Bazley against Temple for masses 3, 1 and ∞ and charges −1, −1 and 3

In the 3D continuum (ħ = 1), three particles with masses 3, 1 and ∞ and charges −1, −1 and 3 have
H = p₁²/6 + p₂²/2 + 1/r₁₂ − 3/r₁₃ − 3/r₂₃.
E is the bottom of the spectrum, with particle 3 fixed.

Final and intermediate bounds are rounded outwards (lower ones down, upper ones up). Gaps come from the printed bounds.

1. Bazley's projection. Without 1/r₁₂ the ground state is exp(−9r₁₃ − 3r₂₃), at −27/2 − 9/2 = −18, and the next level is 27/8 higher. That alone gives E ≥ −18. The bare ground state has ⟨r₁₂⟩ = 3/18 + 3/6 − (3·9² + 7·9·3 + 3·3²)/(2·12³) = 205/384, so by Cauchy–Schwarz 1/r₁₂ is at least 1/(205/384) times its projector. That lifts this one state and leaves the next level where it is.
E ≥ −18 + min(1/(205/384), 27/8) = −3306/205 ≥ −16.127. It also shows that H's second level is at least −14.625.

2. Unscreened exponents. For ψ = exp(−9r₁₃ − 3r₂₃),
Hψ/ψ = −18 + 1/r₁₂.
1/r₁₃ has mean and standard deviation 9, and 1/r₂₃ has 3, independently. Particle 2's cloud has the potential 1/r − (3 + 1/r)e^(−6r), and ⟨1/r₁₂²⟩ = ∫k dk/((1 + k²/324)(1 + k²/36))².
⟨1/r₁₂⟩ = 9·3·(9² + 3·9·3 + 3²)/12³ ≈ 2.67188
⟨1/r₁₂²⟩ = 2·27²·90/72² − 8·27⁴·ln(9/3)/72³ ≈ 12.7986, so Var(1/r₁₂) ≈ 5.6597
⟨1/(r₁₂r₁₃)⟩ = 9²·3·15/12² = 25.3125, so their covariance is about 1.2656
⟨1/(r₁₂r₂₃)⟩ = 3²·9·21/12² = 11.8125, so their covariance is about 3.7969
H's mean is −18 + 2.67188, between −15.329 and −15.328, so E ≤ −15.328. Its variance, about 5.6597, is at most 5.660.
Temple's inequality, mean − variance/(second level − mean), gives E ≥ −15.329 − 5.660/(15.328 − 14.625) ≥ −23.381.

3. Screened exponents. For ψ = exp(−9r₁₃ − 2.2r₂₃),
Hψ/ψ = −15.92 − 0.8/r₂₃ + 1/r₁₂.
1/r₁₃ has mean and standard deviation 9, and 1/r₂₃ has 2.2, independently.
⟨1/r₁₂⟩ = 9·2.2·(9² + 3·9·2.2 + 2.2²)/11.2³ ≈ 2.04690
⟨1/r₁₂²⟩ = 2·19.8²·85.84/76.16² − 8·19.8⁴·ln(9/2.2)/76.16³ ≈ 7.68258, so Var(1/r₁₂) ≈ 3.4928
⟨1/(r₁₂r₁₃)⟩ = 9²·2.2·13.4/11.2² ≈ 19.0360, so their covariance is about 0.61390
⟨1/(r₁₂r₂₃)⟩ = 2.2²·9·20.2/11.2² ≈ 7.01460, so their covariance is about 2.5114
H's mean is −15.92 − 0.8·2.2 + 2.04690, between −15.634 and −15.633, so E ≤ −15.633. Its variance, about (0.8·2.2)² + 3.4928 − 1.6·2.5114, is at most 2.573.
Temple's inequality gives E ≥ −15.634 − 2.573/(15.633 − 14.625) ≥ −18.187.

Result: −16.127 ≤ E ≤ −15.633. Relative to the trial state's total binding, 15.633, the gaps are 15.1% (no repulsion), 3.2% (Bazley), 49.6% (Temple, unscreened exponents) and 16.3% (Temple, screened exponents). A large basis gives −15.661 (uncertified), 0.466 above the lower bound and 0.028 below the upper. By Eckart's inequality, the ground state's weight in exp(−9r₁₃ − 2.2r₂₃) is at least (15.633 − 14.625)/(16.127 − 14.625) ≥ 0.67.

Second case. Three particles with masses 3, 1 and ∞ and charges −1/2, −1 and 3 have
H = p₁²/6 + p₂²/2 + 1/(2r₁₂) − 3/(2r₁₃) − 3/r₂₃.

1. Bazley's projection. Without 1/(2r₁₂) the ground state is exp(−9r₁₃/2 − 3r₂₃), at −27/8 − 9/2 = −63/8, and the next level is 81/32 higher. That alone gives E ≥ −7.875. The bare ground state has ⟨r₁₂⟩ = 3/9 + 3/6 − (3·(9/2)² + 7·(9/2)·3 + 3·3²)/(2·(15/2)³) = 463/750, so by Cauchy–Schwarz 1/(2r₁₂) is at least (1/2)/(463/750) times its projector.
E ≥ −63/8 + min((1/2)/(463/750), 81/32) ≥ −7.066. It also shows that H's second level is at least −5.344.

2. Unscreened exponents. For ψ = exp(−4.5r₁₃ − 3r₂₃),
Hψ/ψ = −7.875 + 1/(2r₁₂).
1/r₁₃ has mean and standard deviation 4.5, and 1/r₂₃ has 3, independently. Particle 2's cloud has the potential 1/r − (3 + 1/r)e^(−6r), and ⟨1/r₁₂²⟩ = ∫k dk/((1 + k²/81)(1 + k²/36))².
⟨1/r₁₂⟩ = 4.5·3·(4.5² + 3·4.5·3 + 3²)/7.5³ = 2.232
⟨1/r₁₂²⟩ = 2·13.5²·29.25/11.25² − 8·13.5⁴·ln(4.5/3)/11.25³ ≈ 8.57048, so Var(1/r₁₂) ≈ 3.5887
⟨1/(r₁₂r₁₃)⟩ = 4.5²·3·10.5/7.5² = 11.34, so their covariance is about 1.296
⟨1/(r₁₂r₂₃)⟩ = 3²·4.5·12/7.5² = 8.64, so their covariance is about 1.944
H's mean is −7.875 + (1/2)·2.232, or −6.759, so E ≤ −6.759. Its variance, about (1/4)·3.5887, is at most 0.8972.
Temple's inequality, mean − variance/(second level − mean), gives E ≥ −6.759 − 0.8972/(6.759 − 5.344) ≥ −7.394.

3. Screened exponents. For ψ = exp(−4.2r₁₃ − 2.8r₂₃),
Hψ/ψ = −6.86 − 0.1/r₁₃ − 0.2/r₂₃ + 1/(2r₁₂).
1/r₁₃ has mean and standard deviation 4.2, and 1/r₂₃ has 2.8, independently.
⟨1/r₁₂⟩ = 4.2·2.8·(4.2² + 3·4.2·2.8 + 2.8²)/7³ = 2.0832
⟨1/r₁₂²⟩ = 2·11.76²·25.48/9.8² − 8·11.76⁴·ln(4.2/2.8)/9.8³ ≈ 7.46584, so Var(1/r₁₂) ≈ 3.1261
⟨1/(r₁₂r₁₃)⟩ = 4.2²·2.8·9.8/7² = 9.8784, so their covariance is about 1.1290
⟨1/(r₁₂r₂₃)⟩ = 2.8²·4.2·11.2/7² = 7.5264, so their covariance is about 1.6934
H's mean is −6.86 − 0.1·4.2 − 0.2·2.8 + (1/2)·2.0832, between −6.799 and −6.798, so E ≤ −6.798. Its variance, about (0.1·4.2)² + (0.2·2.8)² + (1/4)·3.1261 − 0.1·1.1290 − 0.2·1.6934, is at most 0.8200.
Temple's inequality gives E ≥ −6.799 − 0.8200/(6.798 − 5.344) ≥ −7.363.

4. Retuned exponents, aimed at Temple's bound. For ψ = exp(−4.4r₁₃ − 2.88r₂₃),
Hψ/ψ = −13826/1875 − 1/(30r₁₃) − 0.12/r₂₃ + 1/(2r₁₂).
1/r₁₃ has mean and standard deviation 4.4, and 1/r₂₃ has 2.88, independently.
⟨1/r₁₂⟩ = 4.4·2.88·(4.4² + 3·4.4·2.88 + 2.88²)/7.28³ ≈ 2.156854
⟨1/r₁₂²⟩ = 2·12.672²·27.6544/11.0656² − 8·12.672⁴·ln(4.4/2.88)/11.0656³ ≈ 8.008830, so Var(1/r₁₂) ≈ 3.3568
⟨1/(r₁₂r₁₃)⟩ = 4.4²·2.88·10.16/7.28² ≈ 10.68880, so their covariance is about 1.1986
⟨1/(r₁₂r₂₃)⟩ = 2.88²·4.4·11.68/7.28² ≈ 8.042994, so their covariance is about 1.8313
H's mean is −13826/1875 − (1/30)·4.4 − 0.12·2.88 + (1/2)·2.156854, between −6.788 and −6.787, so E ≤ −6.787. Its variance, about ((1/30)·4.4)² + (0.12·2.88)² + (1/4)·3.3568 − (1/30)·1.1986 − 0.12·1.8313, is at most 0.7205.
Temple's inequality gives E ≥ −6.788 − 0.7205/(6.787 − 5.344) ≥ −7.288.

Result: −7.066 ≤ E ≤ −6.798. Relative to the trial state's total binding, 6.798, the gaps are 15.8% (no repulsion), 3.9% (Bazley), 8.8% (Temple, unscreened exponents), 8.3% (Temple, screened exponents) and 7.2% (Temple, retuned exponents). A large basis gives −6.820 (uncertified). By Eckart's inequality, the ground state's weight in exp(−4.2r₁₃ − 2.8r₂₃) is at least (6.798 − 5.344)/(7.066 − 5.344) ≥ 0.84.

Third case. Three particles with masses 3, 1 and ∞ and charges −3/4, −1 and 3 have
H = p₁²/6 + p₂²/2 + 3/(4r₁₂) − 9/(4r₁₃) − 3/r₂₃.

1. Bazley's projection. Without 3/(4r₁₂) the ground state is exp(−27r₁₃/4 − 3r₂₃), at −243/32 − 9/2 = −387/32, and the next level is 27/8 higher. That alone gives E ≥ −12.094. The bare ground state has ⟨r₁₂⟩ = 3/(27/2) + 3/6 − (3·(27/4)² + 7·(27/4)·3 + 3·3²)/(2·(39/4)³) ≤ 0.5575, so by Cauchy–Schwarz 3/(4r₁₂) is at least (3/4)/0.5575 times its projector.
E ≥ −387/32 + min((3/4)/0.5575, 27/8) ≥ −10.749. It also shows that H's second level is at least −8.719.

2. Unscreened exponents. For ψ = exp(−6.75r₁₃ − 3r₂₃),
Hψ/ψ = −12.09375 + 3/(4r₁₂).
1/r₁₃ has mean and standard deviation 6.75, and 1/r₂₃ has 3, independently. Particle 2's cloud has the potential 1/r − (3 + 1/r)e^(−6r), and ⟨1/r₁₂²⟩ = ∫k dk/((1 + k²/182.25)(1 + k²/36))².
⟨1/r₁₂⟩ = 6.75·3·(6.75² + 3·6.75·3 + 3²)/9.75³ ≈ 2.519345
⟨1/r₁₂²⟩ = 2·20.25²·54.5625/36.5625² − 8·20.25⁴·ln(6.75/3)/36.5625³ ≈ 11.15506, so Var(1/r₁₂) ≈ 4.8080
⟨1/(r₁₂r₁₃)⟩ = 6.75²·3·12.75/9.75² ≈ 18.33284, so their covariance is about 1.3273
⟨1/(r₁₂r₂₃)⟩ = 3²·6.75·16.5/9.75² ≈ 10.54438, so their covariance is about 2.9863
H's mean is −12.09375 + (3/4)·2.519345, between −10.205 and −10.204, so E ≤ −10.204. Its variance, about (9/16)·4.8080, is at most 2.705.
Temple's inequality, mean − variance/(second level − mean), gives E ≥ −10.205 − 2.705/(10.204 − 8.719) ≥ −12.027.

3. Screened exponents. For ψ = exp(−6.6r₁₃ − 2.5r₂₃),
Hψ/ψ = −10.385 − 0.05/r₁₃ − 0.5/r₂₃ + 3/(4r₁₂).
1/r₁₃ has mean and standard deviation 6.6, and 1/r₂₃ has 2.5, independently.
⟨1/r₁₂⟩ = 6.6·2.5·(6.6² + 3·6.6·2.5 + 2.5²)/9.1³ ≈ 2.17447
⟨1/r₁₂²⟩ = 2·16.5²·49.81/37.31² − 8·16.5⁴·ln(6.6/2.5)/37.31³ ≈ 8.40003, so Var(1/r₁₂) ≈ 3.6717
⟨1/(r₁₂r₁₃)⟩ = 6.6²·2.5·11.6/9.1² ≈ 15.2547, so their covariance is about 0.90320
⟨1/(r₁₂r₂₃)⟩ = 2.5²·6.6·15.7/9.1² ≈ 7.82061, so their covariance is about 2.3844
H's mean is −10.385 − 0.05·6.6 − 0.5·2.5 + (3/4)·2.17447, between −10.335 and −10.334, so E ≤ −10.334. Its variance, about (0.05·6.6)² + (0.5·2.5)² + (9/16)·3.6717 − 0.075·0.90320 − 0.75·2.3844, is at most 1.881.
Temple's inequality gives E ≥ −10.335 − 1.881/(10.334 − 8.719) ≥ −11.500.

4. Retuned exponents, aimed at Temple's bound. For ψ = exp(−6.7r₁₃ − 2.64r₂₃),
Hψ/ψ = −164497/15000 − 1/(60r₁₃) − 0.36/r₂₃ + 3/(4r₁₂).
1/r₁₃ has mean and standard deviation 6.7, and 1/r₂₃ has 2.64, independently.
⟨1/r₁₂⟩ = 6.7·2.64·(6.7² + 3·6.7·2.64 + 2.64²)/9.34³ ≈ 2.27778
⟨1/r₁₂²⟩ = 2·17.688²·51.8596/37.9204² − 8·17.688⁴·ln(6.7/2.64)/37.9204³ ≈ 9.19199, so Var(1/r₁₂) ≈ 4.0037
⟨1/(r₁₂r₁₃)⟩ = 6.7²·2.64·11.98/9.34² ≈ 16.2748, so their covariance is about 1.0137
⟨1/(r₁₂r₂₃)⟩ = 2.64²·6.7·16.04/9.34² ≈ 8.58605, so their covariance is about 2.5727
H's mean is −164497/15000 − (1/60)·6.7 − 0.36·2.64 + (3/4)·2.27778, between −10.321 and −10.320, so E ≤ −10.320. Its variance, about ((1/60)·6.7)² + (0.36·2.64)² + (9/16)·4.0037 − 0.025·1.0137 − 0.54·2.5727, is at most 1.754.
Temple's inequality gives E ≥ −10.321 − 1.754/(10.320 − 8.719) ≥ −11.417.

Result: −10.749 ≤ E ≤ −10.334. Relative to the trial state's total binding, 10.334, the gaps are 17.0% (no repulsion), 4.0% (Bazley), 16.4% (Temple, unscreened exponents), 11.3% (Temple, screened exponents) and 10.5% (Temple, retuned exponents). A large basis gives −10.363 (uncertified). By Eckart's inequality, the ground state's weight in exp(−6.6r₁₃ − 2.5r₂₃) is at least (10.334 − 8.719)/(10.749 − 8.719) ≥ 0.79.